Casimir bounds for a Heisenberg magnet on a tree of eleven sites

Site i has spin sᵢ and spin vector Sᵢ (ħ = 1). Enclose the lowest eigenvalue E₀ of
  (a) H = S₁·S₂ + S₂·S₃ + S₃·S₄ + S₄·S₅ + 3S₄·S₆ + 3S₅·S₇ + S₆·S₈ + S₆·S₉ + S₈·S₁₀ + S₉·S₁₁, with all spins 3/2
  (b) H = S₁·S₂ + S₂·S₃ + S₃·S₄ + S₄·S₅ + S₄·S₆ + S₅·S₇ + S₆·S₈ + S₆·S₉ + S₈·S₁₀ + S₉·S₁₁, with all spins 1
  (c) H = S₁·S₂ + S₂·S₃ + S₃·S₄ + S₄·S₅ + S₄·S₆ + S₅·S₇ + S₆·S₈ + S₆·S₉ + S₈·S₁₀ + S₉·S₁₁, with spin 2 on sites 1, 6 and 7; 3/2 on sites 2, 8 and 9; 1 on sites 3, 4, 5, 10 and 11
  (d) H = 2S₁·S₂ + 2S₂·S₃ + 2S₃·S₄ + 2S₄·S₅ + S₄·S₆ + S₅·S₇ + 2S₆·S₈ + 2S₆·S₉ + S₈·S₁₀ + S₉·S₁₁, with all spins 1/2

Bounds are rounded outwards (lower ones down, upper ones up). Percentages come from the rounded numbers as printed.

(a) Giving each term its own lowest eigenvalue, E₀ ≥ −105/2. Larger blocks can do better, and the addition of angular momenta solves some of them.

If the spins of two groups of sites add up to p ≥ q, the scalar product of their spin vectors is at least −q(p + 1). Allowing stars (a site with some of its neighbours), write H as the sum of the left sides in
  S₄·S₆ ≥ −(3/2)·(5/2) = −15/4
  3S₅·S₇ ≥ −3·(3/2)·(5/2) = −45/4
  S₈·S₁₀ ≥ −15/4
  S₉·S₁₁ ≥ −15/4
  S₂·(S₁ + S₃) ≥ −(3/2)·4 = −6
  S₄·(S₃ + S₅ + S₆) ≥ −(3/2)·(11/2) = −33/4
  S₆·(S₄ + S₈ + S₉) ≥ −33/4
The shared terms add up: 1 + 1 + 1 = 3 for S₄·S₆. So E₀ ≥ −45.

For an upper bound, take the state with
  S₁ + S₃ (spin 3) and S₂ coupled to spin 3/2 up, with scalar product −6 and ⟨S₁ᶻ⟩ = ⟨S₃ᶻ⟩ = 6/5, ⟨S₂ᶻ⟩ = −9/10
  S₆ + S₁₀ (spin 3) and S₄ + S₈ + S₉ (spin 9/2) coupled to spin 3/2 down, with scalar product −33/2 and ⟨S₄ᶻ⟩ = ⟨S₈ᶻ⟩ = ⟨S₉ᶻ⟩ = −11/10, ⟨S₆ᶻ⟩ = ⟨S₁₀ᶻ⟩ = 9/10
  the singlet S₅·S₇ = −15/4
  S₁₁ᶻ = 3/2
In a group of sites at its largest spin p, Sᵢ acts as sᵢ/p times the group's spin, and an inner bond gives sᵢsⱼ. The moments follow from a rule: if spins p and q are coupled to total spin S with Sᶻ = S, the first has the mean z component [S(S+1) + p(p+1) − q(q+1)]/(2S + 2). A bond between separate factors of the state gives ⟨Sᵢᶻ⟩⟨Sⱼᶻ⟩. This gives ⟨H⟩ = −3 − 3 + (6/5)·(−11/10) + 3·(−11/4) + 3·(−15/4) − 11/4 − 11/4 − 11/4 + (−11/10)·(3/2) = −36.72.

Hence −45 ≤ E₀ ≤ −36.72, a gap of 23% of the trial energy's depth below the spectrum's mean (at 0).

(b) Term by term, E₀ ≥ −20.

Allowing stars, write H as the sum of the left sides in
  S₅·S₇ ≥ −1·2 = −2
  S₂·(S₁ + S₃) ≥ −1·3 = −3
  S₄·(S₃ + S₅ + S₆) ≥ −1·4 = −4
  S₈·(S₆ + S₁₀) ≥ −3
  S₉·(S₆ + S₁₁) ≥ −3
So E₀ ≥ −15.

For an upper bound, take the state with
  S₁ + S₃ (spin 2) and S₂ coupled to spin 1 up, with scalar product −3 and ⟨S₁ᶻ⟩ = ⟨S₃ᶻ⟩ = 3/4, ⟨S₂ᶻ⟩ = −1/2
  S₄ + S₇ (spin 2) and S₅ coupled to spin 1 down, with scalar product −3 and ⟨S₄ᶻ⟩ = ⟨S₇ᶻ⟩ = −3/4, ⟨S₅ᶻ⟩ = 1/2
  S₆ + S₁₀ + S₁₁ (spin 3) and S₈ + S₉ (spin 2) coupled to spin 1 up, with scalar product −8 and ⟨S₆ᶻ⟩ = ⟨S₁₀ᶻ⟩ = ⟨S₁₁ᶻ⟩ = 2/3, ⟨S₈ᶻ⟩ = ⟨S₉ᶻ⟩ = −1/2
This gives ⟨H⟩ = −3/2 − 3/2 + (3/4)·(−3/4) − 3/2 + (−3/4)·(2/3) − 3/2 − 4/3 − 4/3 − 4/3 − 4/3 = −595/48 ≤ −12.3958.

Hence −15 ≤ E₀ ≤ −12.3958, a gap of 21% of the trial energy's depth below the spectrum's mean (at 0).

(c) Term by term, E₀ ≥ −31.

Allowing stars, write H as the sum of the left sides in
  S₅·S₇ ≥ −3
  S₂·(S₁ + S₃) ≥ −(3/2)·4 = −6
  S₄·(S₃ + S₅ + S₆) ≥ −1·5 = −5
  S₈·(S₆ + S₁₀) ≥ −6
  S₉·(S₆ + S₁₁) ≥ −6
So E₀ ≥ −26.

For an upper bound, take the state with
  S₁ + S₃ (spin 3) and S₂ coupled to spin 3/2 up, with scalar product −6 and ⟨S₁ᶻ⟩ = 8/5, ⟨S₂ᶻ⟩ = −9/10, ⟨S₃ᶻ⟩ = 4/5
  S₄ + S₇ (spin 3) and S₅ coupled to spin 2 down, with scalar product −4 and ⟨S₄ᶻ⟩ = −8/9, ⟨S₅ᶻ⟩ = 2/3, ⟨S₇ᶻ⟩ = −16/9
  S₆ + S₁₀ + S₁₁ (spin 4) and S₈ + S₉ (spin 3) coupled to spin 1 up, with scalar product −15 and ⟨S₆ᶻ⟩ = 5/4, ⟨S₈ᶻ⟩ = ⟨S₉ᶻ⟩ = −3/4, ⟨S₁₀ᶻ⟩ = ⟨S₁₁ᶻ⟩ = 5/8
This gives ⟨H⟩ = −4 − 2 + (4/5)·(−8/9) − 4/3 + (−8/9)·(5/4) − 8/3 − 15/4 − 15/4 − 15/8 − 15/8 = −4153/180 ≤ −23.0722.

Hence −26 ≤ E₀ ≤ −23.0722, a gap of 13% of the trial energy's depth below the spectrum's mean (at 0).

(d) Term by term, E₀ ≥ −12.

Allowing stars, write H as the sum of the left sides in
  S₁·S₂ ≥ −(1/2)·(3/2) = −3/4
  S₂·(S₁ + S₃) ≥ −(1/2)·2 = −1
  S₃·(S₂ + S₄) ≥ −1
  S₄·(S₃ + S₅ + S₆) ≥ −(1/2)·(5/2) = −5/4
  S₅·(S₄ + S₇) ≥ −1
  S₆·(S₈ + S₉) ≥ −1
  S₈·(S₆ + S₁₀) ≥ −1
  S₉·(S₆ + S₁₁) ≥ −1
Here 1 + 1 = 2 for S₁·S₂, S₂·S₃, S₃·S₄, S₄·S₅, S₆·S₈, S₆·S₉. So E₀ ≥ −8.

For an upper bound, take the state with
  S₄ + S₇ (spin 1) and S₃ + S₅ (spin 1) coupled to spin 0, with scalar product −2
  S₆ + S₁₁ (spin 1) and S₈ + S₉ (spin 1) coupled to spin 0, with scalar product −2
  the singlet S₁·S₂ = −3/4
  S₁₀ᶻ = 1/2
This gives ⟨H⟩ = 2·(−3/4) + 2·(−1/2) + 2·(−1/2) − 1/2 + 2·(−1/2) + 2·(−1/2) − 1/2 = −13/2 = −6.5.

Hence −8 ≤ E₀ ≤ −6.5, a gap of 23% of the trial energy's depth below the spectrum's mean (at 0). Numerically (uncertified) E₀ ≈ −7.2113, so the lower bound has 53% of the slack.